Local-energy lower bounds in the M = 0⁻ sector of charges −1, −1, +1 with masses 3, 1, 1 in a plane

Particles 1, 2 and 3 have charges −1, −1, +1 and masses 3, 1, 1, and move in a continuous plane, with 1/r potentials. With ħ = 1,
H = p₁²/6 + p₂²/2 + p₃²/2 − 1/r₁ − 1/r₂ + 1/r₁₂,
where r₁ and r₂ are measured from particle 3 and p₃ = −p₁ − p₂.
The M = 0⁻ sector has angular momentum 0 and odd parity under reflection. It has no s orbitals, so its continuum starts at E∞ = −1/6, the 2p energy of the pair (1, 3), whose reduced mass is 0.75. Bound the bottom E₁ of its spectrum from below without knowing any higher level, with gaps relative to |E∞|.

Bounds are rounded outwards (lower ones down, upper ones up). Gaps come from the printed numbers, as does the final percentage, which is rounded up.

Barta's inequality. Every function of the sector is A times a function of r₁, r₂, r₁₂, with A = x₁y₂ − y₁x₂. Take φ = N exp(−S) with N = A, which needn't be normalizable. Writing ψ = φf gives ⟨H⟩ = ∫ |φ|² Σᵢ|∇ᵢf|²/(2mᵢ) + ⟨Hφ/φ⟩, so E₁ is at least the infimum of the local energy Hφ/φ = V + Σᵢ(ΔᵢS − |∇ᵢS|² + 2∇ᵢS·∇ᵢN/N)/(2mᵢ), as the kinetic energy annihilates N. The poles of the potential V cancel if S's slope in each distance is exactly that pair's reduced mass times its attraction, divided by ½ (in a plane) plus the order of N's zero where that pair meets, here 0.75 × 1/1.5, 0.5 × 1/1.5 and −0.75 × 1/1.5. That gives S₀ = 0.5r₁ + (1/3)r₂ − 0.5r₁₂ and, with θᵢ the angle at particle i,
Hφ/φ = −4/9 + (1/12) cos θ₁ + (1/6) cos θ₂ − (1/6) cos θ₃.
This is least on a straight line, since a stationary triangle would need all three cosines' coefficients to share a strict sign. With particle 1, 2 or 3 in the middle it is −19/36, −25/36 or −1/36, so E₁ ≥ −25/36. Dropping the repulsion and p₃² gives −8/9, which is worse. From above, 126 Hylleraas terms reach only −0.16663398, so the bound is E₁ ≤ E∞ ≤ −0.16666666.

Cubic corrections. Take S = S₀ + P/(ℓ² + r₁² + r₂²) with ℓ = 6, where the cubic P leaves those slopes unchanged wherever two particles meet. Hφ/φ is concave in P, so the best P solves a convex problem. Its terms were dropped one at a time, always the one least missed on a sample of triangles. The table admits them in the reverse order, and gives the best bound so far:
term added | E₁ ≥ | gap/|E∞|
r₁₂² | −25/36 | 3.2
r₁(r₂² − r₁₂²) | −0.53 | 2.2
r₂³ | −0.489 | 1.9
r₂(r₁² − r₁₂²) | −0.462 | 1.8
r₁³ | −0.457 | 1.7
r₁₂³ | −0.45 | 1.7
[r₁r₂(r₁ + r₂ − r₁₂) + r₁₂(r₁² + r₂²)/2] | −0.322 | 0.93
r₁₂(r₁² − r₂²) | −0.317 | 0.90
r₁² | −0.295 | 0.77
r₂² | −0.289 | 0.73
With all the terms, ℓ = 3 gives −0.316, ℓ = 10 gives −0.309 and ℓ = 30 gives −0.493.

Certificates. Clearing denominators turns Hφ/φ − E into a polynomial of degree 11, and its Bernstein coefficients are checked to be nonnegative on boxes of size and shape that cover all triangles, however large. With P's coefficients rounded, which can cost a little,
P = 1.3r₁₂² − 0.25r₁(r₂² − r₁₂²) proves E₁ ≥ −0.531;
P = 2.62r₁₂² − 0.466r₁³ − 0.454r₂³ − 0.485r₁₂³ − 0.707r₁(r₂² − r₁₂²) − 0.669r₂(r₁² − r₁₂²) + 0.776[r₁r₂(r₁ + r₂ − r₁₂) + r₁₂(r₁² + r₂²)/2] proves E₁ ≥ −0.322;
P = 1.7r₁² + 2.3r₁₂² − 0.48r₁³ − 0.47r₂³ − 0.41r₁₂³ − 0.67r₁(r₂² − r₁₂²) − 0.53r₂(r₁² − r₁₂²) − 0.17r₁₂(r₁² − r₂²) + 0.69[r₁r₂(r₁ + r₂ − r₁₂) + r₁₂(r₁² + r₂²)/2] proves E₁ ≥ −0.301. On a few triangles, the local energy of S₀ compares as follows with that for the last P, whose three parts use the unrounded slopes:
r₁, r₂, r₁₂ | Hφ/φ for S₀ | S's three slopes | V | terms linear in S | quadratic term | Hφ/φ
2, 4, 2 | −0.53 | 0.541, 0.0765, −0.115 | −0.25 | 0.50 | −0.26 | −0.01
2, 4, 4 | −0.32 | 0.543, 0.153, 0.0325 | −0.50 | 0.60 | −0.25 | −0.15
2, 10, 8 | −0.53 | 0.476, −0.129, 0.234 | −0.475 | 0.460 | −0.076 | −0.091
2, 10, 12 | −0.03 | 0.606, 0.0513, 0.0417 | −0.52 | 0.62 | −0.23 | −0.13
4, 2, 2 | −0.69 | 0.382, 0.274, −0.168 | −0.25 | 0.40 | −0.32 | −0.17
4, 6, 8 | −0.20 | 0.454, 0.0842, 0.143 | −0.292 | 0.170 | −0.174 | −0.296
6, 8, 10 | −0.26 | 0.322, 0.00392, 0.194 | −0.19 | 0.04 | −0.11 | −0.26
10, 4, 8 | −0.53 | −0.00157, 0.303, 0.140 | −0.23 | 0.23 | −0.09 | −0.09

What holds the cubic bound down at ℓ = 6. The dual optimum (uncertified) is a distribution over the triangles where Hφ/φ is least. Each row merges nearby triangles and shows the heaviest:
weight | r₁, r₂, r₁₂
52% | 4.61, 7.03, 9.33
19% | infinitely large, as 1.00 : 1.00 : ≈ 0 (flat)
14% | 2.14, 2.14, ≈ 0 (flat)
9% | ≈ 0, 7.11, 7.11 (flat)
5% | infinitely large, as 1.00 : ≈ 0 : 1.00 (flat)
1% | 4.76, ≈ 0, 4.76 (flat)
< 1% | all others

Higher degrees. Take S = S₀ + P/(ℓ² + r₁² + r₂²)ⁿ, with P of degree 2n + 1 and ℓ from a coarse scan:
n | coefficients | ℓ | E₁ ≥ | gap/|E∞| | seconds
1 | 10 | 6 | −0.289 | 0.73 | 0.7
2 | 40 | 8 | −0.17141 | 0.028 | 4
3 | 98 | 6 | −0.16667001 | 2.0e-5 | 30
At n = 3 the proof falls short of the optimum on sampled triangles by over 15% of the gap, so these functions may allow a better bound.
So −0.16667001 ≤ E₁ ≤ −0.16666666. That doesn't decide whether particle 2 binds, but any binding is under 0.0021% of |E∞|.